The spin of four strongly repelling electrons on an open sawtooth chain of 5 triangles

The 11 sites have one orbital each, and the 15 bonds are 1–2–3–4–5–6, 1–7, 2–7, 2–8, 3–8, 3–9, 4–9, 4–10, 5–10, 5–11 and 6–11. The Hamiltonian is H = −t Σ hᵢⱼ + U Σ nᵢ↑nᵢ↓, where hᵢⱼ = Σσ (c†ᵢσ cⱼσ + h.c.) hops along a bond. Here t = 1, so energies are in units of t.

This finite Hubbard model holds four electrons, and E(S) is its lowest energy with total spin S. Which spin does the ground state have at large U, and from which U on can that be proved?

Each U that suffices for the proof is rounded up, as are bounds marked ≤. Ratios come from the printed numbers.

The one-electron levels are −3.026638, −2.445787, −1.630808, −0.796815, −0.201024, 1 (twice), 1.264782, 1.370326, 1.593688 and 1.872276. The fully polarized state fills the lowest four, for an energy of −7.9000 at any U. Let T be the hopping, P project on states with no doubly occupied site, and Q = 1 − P. At U = ∞ only PTP is left.

S | multiplets in P | in Q | lowest of T | lowest of PTP
0 | 660 | 550 | −10.9449 | −8.3653
1 | 990 | 495 | −10.1299 | −8.2434
2 | 330 | 0 | −7.9000 | −7.9000

The singlet wins at U = ∞, and since that state feels no repulsion, its energy E* ≈ −8.3653 is an upper bound at every U. For another spin, let γ be the height of PTP above E*, and κ the depth of T below E*, so that Q(H − E*)Q ≥ U − κ. With B = QTP, the Schur complement shows that this spin lies above E* once U > κ + ‖B(PTP − E*)⁻¹B†‖, and more crudely once U > κ + ‖B‖²/γ. For S = 1 the crude value is about 1.7646 + 14.32/0.1219. Keeping all of QHQ gives the exact U at which the spin passes E*. Each value is rounded up and verified (2.6 s in all), and covers every larger U. S = 2 has no states in Q, and stays above E*.

S | κ | γ | ‖B‖² | U that suffices: crude | with the resolvent | with all of QHQ
1 | 1.7646 | 0.1219 | 14.32 | 120 | 67.9 | 62.3

So the ground state is a singlet for every U ≥ 62.3. The crude test asks for 1.93 times that, and the resolvent for 1.09 times. The singlet's own energy is lower at finite U, and an upper bound found at one U holds for all smaller U. Using it in place of E* extends the proof a step at a time.

from U | E(0) ≤ | first other spin to reach it | proved down to U
62.3 | −8.5318 | 1 | 24.9
24.9 | −8.7577 | 1 | 12.7
12.7 | −9.0605 | 1 | 6.63
6.63 | −9.4709 | 1 | 2.96
2.96 | −10.0256 | 1 | 0.36
0.36 | −10.7949 | none | 0

Together these prove S = 0 for all U ≥ 0. Uncertified values of E(S) − E*, for the spins that depend on U, are:

U | S = 0 | S = 1
2 | −1.891 | −1.274
5 | −1.304 | −0.842
10 | −0.835 | −0.494
20 | −0.476 | −0.228
50 | −0.206 | −0.028
100 | −0.105 | 0.045
200 | −0.053 | 0.083

Other electron numbers N < 11 go the same way, where no spin has over 2600 multiplets. Each other spin listed has no states in Q, and so stays above E* at every U.

N | E* | other S | κ | γ
2 | −5.5204 (S = 0) | 1 | −0.0480 | 0.0480
3 | −7.2819 (S = 1/2) | 3/2 | −0.1787 | 0.1787